Energy bounds for the spin-½ XXZ chain with bonds from the substitution A → AB, B → BBBA

An infinite chain has spins Sₙ of length ½ (ħ = 1). A bond of type A adds SˣₙSˣₙ₊₁ + SʸₙSʸₙ₊₁ + 2 SᶻₙSᶻₙ₊₁ to H, and one of type B adds −0.5 (SˣₙSˣₙ₊₁ + SʸₙSʸₙ₊₁) − SᶻₙSᶻₙ₊₁. The letters are those of the infinite word that A → AB, B → BBBA generates. Bound the ground-state energy per site, e.

Bounds are rounded outwards (lower ones down, upper ones up). Gaps come from the printed bounds.

The word begins ABBBBABBBABBBABBBAABBBBA. The letter counts transform by [[1, 1], [1, 3]], with leading eigenvalue 2 + √2, so A and B have frequencies (2 − √2)/2 and √2/2. Counting longer words in the substituted ones gives theirs likewise. Share each term equally among the windows of three spins that hold it. H is the sum of the windows' operators, so e is at least the mean of their lowest levels.

bonds | frequency | operator | lowest level
AA | (8 − 5√2)/14 | 0.5 (Sˣ₁Sˣ₂ + Sʸ₁Sʸ₂) + Sᶻ₁Sᶻ₂ + 0.5 (Sˣ₂Sˣ₃ + Sʸ₂Sʸ₃) + Sᶻ₂Sᶻ₃ | −(1 + √3)/4 ≈ −0.6830
AB | (3 − √2)/7 | 0.5 (Sˣ₁Sˣ₂ + Sʸ₁Sʸ₂) + Sᶻ₁Sᶻ₂ − 0.25 (Sˣ₂Sˣ₃ + Sʸ₂Sʸ₃) − 0.5 Sᶻ₂Sᶻ₃ | −(1 + √57)/16 ≈ −0.5344
BA | (3 − √2)/7 | −0.25 (Sˣ₁Sˣ₂ + Sʸ₁Sʸ₂) − 0.5 Sᶻ₁Sᶻ₂ + 0.5 (Sˣ₂Sˣ₃ + Sʸ₂Sʸ₃) + Sᶻ₂Sᶻ₃ | −(1 + √57)/16 ≈ −0.5344
BB | (−6 + 9√2)/14 | −0.25 (Sˣ₁Sˣ₂ + Sʸ₁Sʸ₂) − 0.5 Sᶻ₁Sᶻ₂ − 0.25 (Sˣ₂Sˣ₃ + Sʸ₂Sʸ₃) − 0.5 Sᶻ₂Sᶻ₃ | −0.25

So e ≥ −0.4076.

On four spins equal shares give −0.3986. Shares may depend on the word, if they still add up along the chain. These optimized and rounded ones do better:

bonds | frequency | operator | lowest level
AAB | (8 − 5√2)/14 | 0.3 (Sˣ₁Sˣ₂ + Sʸ₁Sʸ₂) + Sᶻ₁Sᶻ₂ + 0.4 (Sˣ₂Sˣ₃ + Sʸ₂Sʸ₃) + 1.1 Sᶻ₂Sᶻ₃ − 0.3 (Sˣ₃Sˣ₄ + Sʸ₃Sʸ₄) − 0.4 Sᶻ₃Sᶻ₄ | −0.7122
ABA | (13 − 9√2)/14 | 0.3 (Sˣ₁Sˣ₂ + Sʸ₁Sʸ₂) − 0.1 Sᶻ₁Sᶻ₂ + 0.1 (Sˣ₂Sˣ₃ + Sʸ₂Sʸ₃) − 0.2 Sᶻ₂Sᶻ₃ + 0.3 (Sˣ₃Sˣ₄ + Sʸ₃Sʸ₄) − 0.1 Sᶻ₃Sᶻ₄ | (1 − √38)/20 ≈ −0.2582
ABB | (−1 + √2)/2 | 0.3 (Sˣ₁Sˣ₂ + Sʸ₁Sʸ₂) − 0.1 Sᶻ₁Sᶻ₂ − 0.2 (Sˣ₂Sˣ₃ + Sʸ₂Sʸ₃) − 0.6 Sᶻ₂Sᶻ₃ | −0.1921
BAA | (8 − 5√2)/14 | −0.3 (Sˣ₁Sˣ₂ + Sʸ₁Sʸ₂) − 0.4 Sᶻ₁Sᶻ₂ + 0.4 (Sˣ₂Sˣ₃ + Sʸ₂Sʸ₃) + 1.1 Sᶻ₂Sᶻ₃ + 0.3 (Sˣ₃Sˣ₄ + Sʸ₃Sʸ₄) + Sᶻ₃Sᶻ₄ | −0.7122
BAB | (−2 + 3√2)/14 | −0.3 (Sˣ₁Sˣ₂ + Sʸ₁Sʸ₂) − 0.4 Sᶻ₁Sᶻ₂ + 0.4 (Sˣ₂Sˣ₃ + Sʸ₂Sʸ₃) + 2.2 Sᶻ₂Sᶻ₃ − 0.3 (Sˣ₃Sˣ₄ + Sʸ₃Sʸ₄) − 0.4 Sᶻ₃Sᶻ₄ | −0.8419
BBA | (−1 + √2)/2 | −0.2 (Sˣ₂Sˣ₃ + Sʸ₂Sʸ₃) − 0.6 Sᶻ₂Sᶻ₃ + 0.3 (Sˣ₃Sˣ₄ + Sʸ₃Sʸ₄) − 0.1 Sᶻ₃Sᶻ₄ | −0.1921
BBB | (1 + 2√2)/14 | −0.5 (Sˣ₂Sˣ₃ + Sʸ₂Sʸ₃) − Sᶻ₂Sᶻ₃ | −0.25

So e ≥ −0.3824.

From above, cut the chain into blocks in symmetrized ground states, so that cut bonds average to zero. For example, open blocks have ground energies −1.000 for A, −0.250 for B, −1.577 for AAB, −2.038 for ABA, −1.317 for ABB, −1.225 for BAB and −0.750 for BBB. Optimized cuts give e ≤ −0.290 for blocks of up to 2 spins, −0.328 for 4, −0.348 for 6, −0.355 for 8, −0.359 for 10, −0.363 for 12 and −0.365 for 14. With up to six, the main blocks are AABBB (28% of the spins), BBABB (26%) and ABBBA (21%). After 5 substitutions A and B become blocks of 232 and 560 spins that tile the chain with the frequencies of A and B. On them, matrix-product states of bond dimension 16 have energies of at most −87.35 and −210.22, so the mean energy over the mean length gives e ≤ −0.3755.

In the optimized lower bounds below, each window may pass to the next any operator on their common spins, which can beat the shares printed above. A gap is the distance to −0.3755, as a fraction of |e| ≈ 0.3755.

spins | words | equal shares | gap | optimized | gap | time
3 | 4 | −0.4076 | 8.5% | −0.4076 | 8.5% | 0.1 s
4 | 7 | −0.3986 | 6.2% | −0.3811 | 1.5% | 0.4 s
5 | 10 | −0.393 | 4.7% | −0.3768 | 0.35% | 1 s
6 | 13 | −0.390 | 3.9% | −0.3767 | 0.32% | 3 s

Hence −0.3767 ≤ e ≤ −0.3755. The lower bound comes from the optimized windows of six spins in this table, by a separate certificate that is not printed.